Two equal rooms joined by two doors

The hard box 0 < x < 16, 0 < y < 10 has a thin hard wall at x = 8, open for 0 < y < 3 and 4 < y < 6. Bound the lowest levels of the continuum −∇².

Bounds, including those on the lowest level's shift, are rounded outwards (lower ones down, upper ones up). Gaps and the shift come from the printed numbers.

Without the wall, the first levels are 89π²/6400 = 0.1372 and 41π²/1600 = 0.252909. With the doors shut, the first is 41π²/1600 = 0.252909. At energy E, the mode sin qy with q = mπ/10 has κ = √(q² − E), and with unit value at the wall and zero at both ends, its slope drops there by D = 2κ coth 8κ.

Weinstein's method lowers the levels by relaxing ψ = 0 on the wall to the single condition ∫gψ dy = 0. Take g = 9 on (3, 3.25), 4 on (3.25, 3.75), 10 on (3.75, 4), 12 on (6, 6.25) and 2 on (6.25, 10), so that G = ∫g sin qy dy = [9 cos(3q) − 5 cos(13q/4) + 6 cos(15q/4) − 10 cos(4q) + 12 cos(6q) − 10 cos(25q/4) − 2 cos(10q)]/q. At E = 0.229:

m | κ | D | G | G²/D ≤
1 | 0.360976i | −2.7834 | 12.7392 | −58.30
2 | 0.407166 | 0.8167 | −2.070 | 5.25
3 | 0.8120 | 1.624 | 1.5294 | 1.45
4 | 1.162 | 2.324 | −4.555 | 8.93
5 | 1.496 | 2.992 | −4.540 | 6.89
6 | 1.823 | 3.646 | −0.991 | 0.27
7 | 2.1464 | 4.293 | 8.634 | 17.37
8 | 2.4673 | 4.935 | 1.873 | 0.72
9 | 2.7866 | 5.573 | −4.014 | 2.90
10 | 3.105 | 6.210 | −2.640 | 1.13

The later terms add at most 11.50, for a total of at most −1.89. A negative total means that the constraint removes the one level below E, so λ₁ ≥ 0.229. From above, let ψ solve −∇²ψ = Eψ in each room. Across the doors it is piecewise linear, with 0 at the ends and 4 at 1.5, 4 at 2.5, 6 at 4.5, 6 at 5 and 5 at 5.5. Its transform is F = [8/3 sin(3q/2) + 8 sin(5q/2) − 8 sin(3q) − 12 sin(4q) + 12 sin(9q/2) + 2 sin(5q) + 8 sin(11q/2) − 10 sin(6q)]/q². At E = 0.236:

m | κ | D | F | F²D ≤
1 | 0.370545i | −4.138 | 12.4208 | −638.3
2 | 0.3985 | 0.7997 | 6.610 | 35.0
3 | 0.8076 | 1.615 | −1.205 | 2.4
4 | 1.159 | 2.318 | 4.299 | 42.9
5 | 1.494 | 2.988 | 8.256 | 203.7
6 | 1.8213 | 3.643 | −0.321 | 0.4
7 | 2.145 | 4.290 | −6.732 | 194.5
8 | 2.466 | 4.932 | −1.869 | 17.3
9 | 2.7854 | 5.571 | 2.860 | 45.6
10 | 3.104 | 6.208 | 0.946 | 5.6

The later terms add at most 74.1, for a total of at most −16.8. This has the sign of ∫|∇ψ|² − Eψ², so λ₁ ≤ 0.236. With several functions of each kind the sums become matrices, whose negative eigenvalues count the levels. The first row below starts afresh, with a constant g on each piece of wall and a single hat function in each door, and later rows subdivide these, most finely near the wall's tips. Levels that the first row already fixes to within 0.05% are left out.

functions g, ψ | λ₁ | λ₃ | λ₅ | λ₁'s gap/shift | time
2, 2 | 0.222 to 0.240 | 0.521 to 0.534 | 0.595 to 0.659 | 90% | 0.1 s
8, 8 | 0.2317 to 0.2343 | 0.5241 to 0.5270 | 0.6314 to 0.6400 | 13% | 0.2 s
16, 16 | 0.23265 to 0.23328 | 0.5251 to 0.5258 | 0.6346 to 0.6368 | 3.2% | 0.3 s
33, 34 | 0.232933 to 0.232990 | 0.5253 to 0.5255 | 0.6356 to 0.6359 | 0.29% | 0.4 s

The shift of λ₁ from the shut room is 0.01991 to 0.01998, and the table divides by the first. This shift is also the splitting from the lowest odd state, since that ignores the doors.